Which solvable potential comes closest to a string-breaking potential for charmonium?

In the continuum in three dimensions, H = −0.625∇² + V(r), in GeV and GeV⁻¹, for two quarks of mass 1.6, with V(r) = −0.5/r + (1 − e^(−0.2r)). With n radial nodes, bound the levels (n = 1, ℓ = 2), (n = 2, ℓ = 1), (n = 3, ℓ = 0) and (n = 2, ℓ = 3) by pointwise comparison with solvable potentials. Errors, in brackets, are relative to the binding energy below V(∞) = 1.

Bounds are rounded outwards (lower ones down, upper ones up). Errors and the gap come from the printed numbers.

Let U be V plus the centrifugal term. If U − W ≥ c everywhere, min–max puts each level above c plus W's level, and U − W ≤ c puts it below. Each c is proved in interval arithmetic, for rounded parameters. Only some of the forms tried are listed. On each side the last is the best, leaving aside any that barely improves on a simpler one. Errors are measured from the middle of the node count's interval.

For n = 1, ℓ = 2, U = −0.5/r + (1 − e^(−0.2r)) + 3.75/r², and a validated node count gives 0.92020 < E < 0.92021.
- The Pöschl–Teller form, W = 0.625[α²s(s − 1)/sinh²(αr) − α²b(b + 1) sech²(αr)], has the level 0.625[−α²(b − s − 2n)²] if b > s + 2n. With α = 0.14, s = 2.35 and b = 6.27: W = 0.038863125/sinh²(0.14r) − 0.558390525 sech²(0.14r) and U − W ≥ 0.96031, tightest at r ≈ 3.4 and 12. Adding 0.625[−(0.14·1.92)²] ≈ −0.04516 gives E ≥ 0.9151 (6.4%).
- Pöschl–Teller, with α = 0.13, s = 3 and b = 7.2: W = 0.063375/sinh²(0.13r) − 0.62361 sech²(0.13r) and U − W ≤ 1, tightest at r ≈ 7.4 and ∞. Adding 0.625[−(0.13·2.2)²] ≈ −0.05112 gives E ≤ 0.9489 (36%).
- The Kratzer form, W = 0.625[s(s − 1)/r² − b/r], has the level 0.625[−b²/(2n + 2s)²]. With s = 3.96 and b = 6.11: W = 7.326/r² − 3.81875/r and U − W ≤ 1.16136, tightest at r ≈ 11. Adding 0.625[−(6.11/9.92)²] ≈ −0.23710 gives E ≤ 0.9243 (5.1%).
The gap is 12%. This is how far the two best curves lie from U:
r | 2.6 | 4.8 | 11 | 14 | 18
probability inside r | 2% | 15% | 55% | 86% | 98%
Pöschl–Teller, below | 0.0174 | 0.0076 | 0.0004 | 0.0017 | 0.0094
Kratzer, above | 0.0084 | 0.0081 | 0.00001 | 0.0034 | 0.0153

For n = 2, ℓ = 1, U = −0.5/r + (1 − e^(−0.2r)) + 1.25/r², and a validated node count gives 0.94131 < E < 0.94132.
- Pöschl–Teller, with α = 0.15, s = 1.5 and b = 6.75: W = 0.010546875/sinh²(0.15r) − 0.73564453125 sech²(0.15r) and U − W ≥ 0.95091, tightest at r ≈ 2.0 and 13. Adding 0.625[−(0.15·1.25)²] ≈ −0.02197 gives E ≥ 0.9289 (21%).
- Pöschl–Teller, with α = 0.12, s = 2 and b = 7.55: W = 0.018/sinh²(0.12r) − 0.5809725 sech²(0.12r) and U − W ≤ 1.00009, tightest at r ≈ 8.4 and ∞. Adding 0.625[−(0.12·1.55)²] ≈ −0.02162 gives E ≤ 0.9785 (63%).
- Kratzer, with s = 2.95 and b = 5.21: W = 3.5953125/r² − 3.25625/r and U − W ≤ 1.12424, tightest at r ≈ 2.2 and 14. Adding 0.625[−(5.21/9.9)²] ≈ −0.17310 gives E ≤ 0.9512 (17%).

For n = 3, ℓ = 0, U = −0.5/r + (1 − e^(−0.2r)), and a validated node count gives 0.95859 < E < 0.95860.
- Pöschl–Teller, with α = 0.18, s = 0.62 and b = 7.42: W = −0.0047709/sinh²(0.18r) − 1.2651471 sech²(0.18r) and U − W ≥ 0.93305, tightest at r ≈ 0.55 and 12. Adding 0.625[−(0.18·0.8)²] ≈ −0.01296 gives E ≥ 0.9200 (93%).
- Kratzer, with s = 1.94 and b = 3.97: W = 1.13975/r² − 2.48125/r and U − W ≤ 1.0793, tightest at r ≈ 1.3 and 18. Adding 0.625[−(3.97/9.88)²] ≈ −0.10091 gives E ≤ 0.9784 (48%).

For n = 2, ℓ = 3, U = −0.5/r + (1 − e^(−0.2r)) + 7.5/r², and a validated node count gives 0.993504 < E < 0.993505.
- Pöschl–Teller, with α = 0.1, s = 2.61 and b = 6.77: W = 0.026263125/sinh²(0.1r) − 0.328768125 sech²(0.1r) and U − W ≥ 0.991982, tightest at r ≈ 5.5 and 34. Adding 0.625[−(0.1·0.16)²] ≈ −0.000160 gives E ≥ 0.99182 (26%).
- Coulomb, with s = 4 and b = 0.8: W = 7.5/r² − 0.5/r and U − W ≤ 1, tightest at r = ∞. Adding 0.625[−(0.8/12)²] ≈ −0.002778 gives E ≤ 0.99723 (57%).

By these comparisons, the step from (n = 1, ℓ = 2) up to (n = 2, ℓ = 1) is between 0.004 and 0.037, which proves their order.